Spin-polarized electrons in the n = 1 Landau level at ν = 1/7 with Thomas–Fermi repulsion: bounds in the thermodynamic limit

Spin-polarized electrons are restricted to the n = 1 Landau level of the infinite plane, at filling ν = 1/7. In units of the magnetic length ℓ and e²/ℓ, the potential's Fourier transform is 2πf(q)/q with f = q/(1/2 + q), the level's form factor is F(q) exp(−q²/4) with F = 1 − (1/2) q², and a uniform background cancels the q = 0 term. Bound e, the least energy per particle of a translation-invariant state.

Bounds are rounded outwards (lower ones down, upper ones up). Gaps come from the printed numbers.

A full level has the exchange energy −X, with X = ½∫ f F² exp(−q²/2) dq ≈ 0.245251 (rounded up), and uniform Hartree–Fock has e₀ = −νX ≈ −0.03504. Fourier components b_G of the local filling add Σ b_G² U(G)/(2ν), where U is the direct minus the exchange potential. These periodic states (the crystals are triangular), averaged over translations, bound e from above. Each shows its first shells with |b_G| > 0.002, with U at the unrounded G, and r collects the other shells and the rounding.
Stripes of wave number 1.15, G ≈ 1.15, 2.30, 3.45: e₀ + (7/2)·[2·0.138²·(−0.147) + 2·0.124²·(−0.102) + 2·0.103²·(−0.078) + r] ≤ −0.073, with r ≈ −0.0005.
Electron crystal, G ≈ 1.02, 1.76, 2.04: e₀ + (7/2)·[6·0.110²·(−0.122) + 6·0.066²·(−0.121) + 6·0.051²·(−0.107) + r] ≤ −0.08578, with r ≈ −0.00081.
Two-electron bubbles, G ≈ 0.72, 1.25, 1.44: e₀ + (7/2)·[6·0.109²·0.036 + 6·0.059²·(−0.153) + 6·0.041²·(−0.148) + r] ≤ −0.048, with r ≈ −0.0017.
Three-electron bubbles, G ≈ 0.59, 1.02, 1.18: e₀ + (7/2)·[6·0.109²·0.170 + 6·0.058²·(−0.122) + 6·0.039²·(−0.149) + r] ≤ −0.012, with r ≈ −0.0018.

The pair projector on relative angular momentum m has the Fourier transform 4π L_m(q²) exp(−q²/2), with Laguerre's L_m. A positive-definite interaction costs at least its Hartree energy less its self-energy, which for that projector is ν − (−1)^m per particle. Pairs with even m don't occur, so their energies can be changed freely, and the others can be lowered. So add any pair energies w_m with w_m ≤ 0 for odd m and P(q) = f F² + 2q Σ w_m L_m(q²) ≥ 0 for q ≥ 0. Then e ≥ −X − (6/7) Σ_even w_m + (8/7) Σ_odd w_m.
With w₀, …, w₄ = −0.1307, −0.0321, −0.097, −0.0172, 0.0001, Σ w_m L_m(x) = −0.2769 + 0.2773 x − 0.148 x²/2! + 0.0168 x³/3! + 0.0001 x⁴/4!, at x = q². An exact root count shows P ≥ 0, with local minima of 0.00021 at q ≈ 1.24 and 0.0085 at q ≈ 2.69. So e ≥ −0.245251 + (−6/7)·(−0.2276) + (8/7)·(−0.0493) ≥ −0.10651.
With w₀, …, w₈ = −0.17828, −0.06061, −0.12151, −0.03378, −0.01379, −0.006, −0.0023, −0.00075, 0.00001, Σ w_m L_m(x) = −0.41701 + 0.5091 x − 0.41556 x²/2! + 0.22063 x³/3! − 0.10384 x⁴/4! + 0.03499 x⁵/5! − 0.00727 x⁶/6! + 0.00067 x⁷/7! + 0.00001 x⁸/8!, at x = q². An exact root count shows P ≥ 0, with local minima of 2.0×10⁻⁵ at q ≈ 1.06, 0.00012 at q ≈ 2.04, 0.0036 at q ≈ 3.13 and 0.30 at q ≈ 4.40. So e ≥ −0.245251 + (−6/7)·(−0.31587) + (8/7)·(−0.10114) ≥ −0.09010.

The table gives nearly the best such bound, with w_m to six places, as more m are used, so its rows are separate certificates that can beat the more coarsely rounded working above. It also describes the dual optimum (uncertified): the rings where P = 0, which carry all its structure factor, and its pairs per particle in each channel, which would be 2/7 without correlations.
m ≤ | e ≥ | gap | first rings, q | pairs, m = 1, 3, … | time
0 | −0.24526 | 314% | – | – | 60 ms
2 | −0.24526 | 314% | – | – | 0.2 s
4 | −0.10605 | 40% | 1.24, 2.69 | 0, 0 | 0.1 s
6 | −0.09330 | 15% | 1.12, 2.26, 3.62 | 0, 0, 0 | 0.4 s
8 | −0.09004 | 8.4% | 1.06, 2.04, 3.13 | 0, 0, 0, 0 | 0.3 s
12 | −0.08899 | 6.3% | 1.02, 1.89, 2.78 | 0, 0, 0, 0 | 0.3 s
20 | −0.08897 | 6.3% | 1.02, 1.88, 2.72 | 0, 0, 0, 0 | 0.6 s
32 | −0.08889 | 6.1% | 1.02, 1.78, 2.11 | 0, 0, 0, 0 | 1 s
So −0.08889 ≤ e ≤ −0.08578, with the lower bound from the row m ≤ 32, whose own certificate isn't printed. Gaps are shares of e₀ − (−0.08578) = 0.05074, and include the trial state's error.

Other fillings, with m ≤ 20:
ν | e ≥ | e ≤ | best state tried
1/6 | −0.09929 | −0.09443 | electron crystal
1/4 | −0.12823 | −0.11469 | electron crystal
1/3 | −0.14716 | −0.12652 | electron crystal
2/5 | −0.15907 | −0.13922 | two-electron bubbles
1/2 | −0.17596 | −0.15615 | two-electron bubbles